Two-dimensional H, 0.3 bohr off the centre of a cavity of radius 0.4: a moment bootstrap for the energy, and which identities to add

An electron moves in the xz plane at distance a from a nucleus A of charge 1, fixed on the z axis at z = −0.15. Its distance from the point B on that axis at z = 0.15 is b, and a hard wall confines it to b ≤ 0.4. E is the ground-state energy. In atomic units
  H = −∇²/2 + V, with V = −1/a.
A large variational calculation gives E ≈ 13.8760 (computed). The task is to prove a lower bound without a basis set.

The configurations are |a − b| ≤ 0.3 ≤ a + b with b ≤ 0.4. Let c = (a² + b² − 0.09)/(2ab), the cosine of the angle between the directions to A and B. The lowest state is unique and has no nodes, so it is a function of a and b. With Δ = ∇²,
  |∇a|² = 1, |∇b|² = 1, ∇a·∇b = c, Δa = 1/a, Δb = 1/b.

Let ψ be the lowest state, ⟨X⟩ the mean of X with weight |ψ|², and g = ∇ ln ψ. For any function f, ⟨f(H − E)⟩ = 0, which after integrating by parts reads
  ⟨f|g|²/2 + f(V − E) − Δf/4⟩ = 0.
For any vector field Y, integrating by parts gives
  ⟨Y·g + div Y/2⟩ = 0,
where div(h∇v) = ∇h·∇v + hΔv. Here Y and ∇f must stay bounded near the charges, have no jumps, and grow at most like a power, so that no boundary term is left. The bootstrap keeps a few of these identities, forgets that they come from a wave function, and allows any probability distribution of the configuration and of g that satisfies them. The bound is the lowest energy of any allowed distribution. An identity that this distribution already satisfies can't improve it alone. One that it violates may not either, if other distributions tie with it. To prove a bound, add the identities with multipliers, so that f and Y become sums. Completing the square in g gives
  ⟨f(V − E) − Δf/4 + div Y/2 − |Y|²/(2f)⟩ ≤ 0, provided that f ≥ 0.
So if the function in these brackets is nowhere negative with E₀ in place of E, then (E − E₀)⟨f⟩ ≥ 0, and E ≥ E₀. “Proved” means that this was verified rigorously for all configurations by Bernstein subdivision. Proved bounds are rounded down, and the gaps and their percentages come from the bounds and E as printed. Limits are for ε → 0⁺, and a vanishing probability can still add to a mean that is large there. The distributions are rounded, so they meet even the kept identities only to within about 3% of their terms.

Each round scans a list of 28 simple identities for single additions, taking each f with its matching Y. It also looks for groups, by adding all the identities up to some degree and, if they gain, dropping the least useful in turn. It sets aside additions that gain too little, are numerically doubtful, or would bring more than 6 new identities or 17 in all. Of the rest it keeps the one with the largest estimate of ln(old gap/new gap)/(n + 1), even if another has a better bound. Here n is the number of identities added, and the gap is to the computed E. Any other additions shown are picked afterwards, and only if their bounds are worse and don't nearly tie. The tests on the distributions also come afterwards, and play no part in the choice.

Start with (1), (2) and (3):
  (1) f = 1: ⟨|g|²⟩/2 − ⟨1/a⟩ − E = 0.
  (2) Y = ∇a: ⟨∇a·g⟩ + ⟨1/a⟩/2 = 0.
  (3) Y = ∇b: ⟨∇b·g⟩ + ⟨1/b⟩/2 = 0.
With f = 1 and Y = 2∇a, E ≥ −2 is proved, which leaves a gap of 16 to the computed E.
The allowed distribution with the lowest energy is about this one (computed), which no wave function has:
  probability 0.864 at a = 0.6, b = 0.4 (at the wall, on the side of B), with g = −2∇a
  probability 0.12 at a = 0.05, b = 0.25 (between A and B), with g = −2∇a
  probability 0.016 at a = 0.1, b = 0.4 (at the wall, on the axis, on the side of A), with g = −2∇a

Round 1. Some of the candidate identities, tested on this distribution with E = −2:
  (4) Y = b²∇b: ⟨b²∇b·g⟩ + 3⟨b⟩/2 = 0.
    Here the left side is −0.238 + 0.573 ≈ 0.335.
  (5) Y = b∇b: ⟨b∇b·g⟩ + 1 = 0.
    Here the left side is −0.57 + 1.00 ≈ 0.43.
  (6) f = b²: ⟨b²|g|²⟩/2 − 1 − ⟨b²/a⟩ − E⟨b²⟩ = 0.
    Here the left side is 0.30 − 1.00 − 0.41 + 0.30 ≈ −0.81.
  (7) Y = b²∇a: ⟨b²∇a·g⟩ + ⟨b²/a⟩/2 + ⟨bc⟩ = 0.
    Here the left side is −0.297 + 0.203 + 0.286 ≈ 0.192.
  (8) f = b: ⟨b|g|²⟩/2 − ⟨1/b⟩/4 − ⟨b/a⟩ − E⟨b⟩ = 0.
    Here the left side is 0.76 − 0.67 − 1.24 + 0.76 ≈ −0.39.
  (9) Y = b∇a: ⟨b∇a·g⟩ + ⟨b/a⟩/2 + ⟨c⟩/2 = 0.
    Here the left side is −0.764 + 0.620 + 0.335 ≈ 0.191.
Adding identities to those kept so far would give (computed):
  (4): E ≥ −0.7
  (5): no gain (meaning under about 1% of what is left to gain)
  (4), (6) and (7): E ≥ 4.9
  (5), (8) and (9): E ≥ 2.7
Keep (4), (6) and (7). Leaving one of them out would give, for example (computed):
  (6) and (7) alone: E ≥ 4.7
  (4) and (6) alone: E ≥ 3.7
With f = 1 − 6b² and Y = (1.19 − 3b²)∇a + (0.28 − 3b²)∇b, E ≥ 4.7 is proved, which leaves a gap of 9.2.

Round 2. Some of the candidate identities:
  (10) Y = a∇a: ⟨a∇a·g⟩ + 1 = 0.
  (11) f = b³: ⟨b³|g|²⟩/2 − 9⟨b⟩/4 − ⟨b³/a⟩ − E⟨b³⟩ = 0.
Adding identities to those kept so far would give (computed):
  (10): E ≥ 5.3
  (5), (10) and (11): E ≥ 7.5
  (9): E ≥ 5.1
Keep (5), (10) and (11). Leaving one of them out would give, for example (computed):
  (5) and (11) alone: E ≥ 6.6
  (5) and (10) alone: E ≥ 6.0
With f = 1 + 11.1b² − 40b³ and Y = (1.3 − a + 6b²)∇a + (0.04 + 23b − 50b²)∇b, E ≥ 7.3 is proved, which leaves a gap of 6.6.
One more round was tried, but did not end in a better proved bound.

With 9 identities, the gap is 41% of the first one.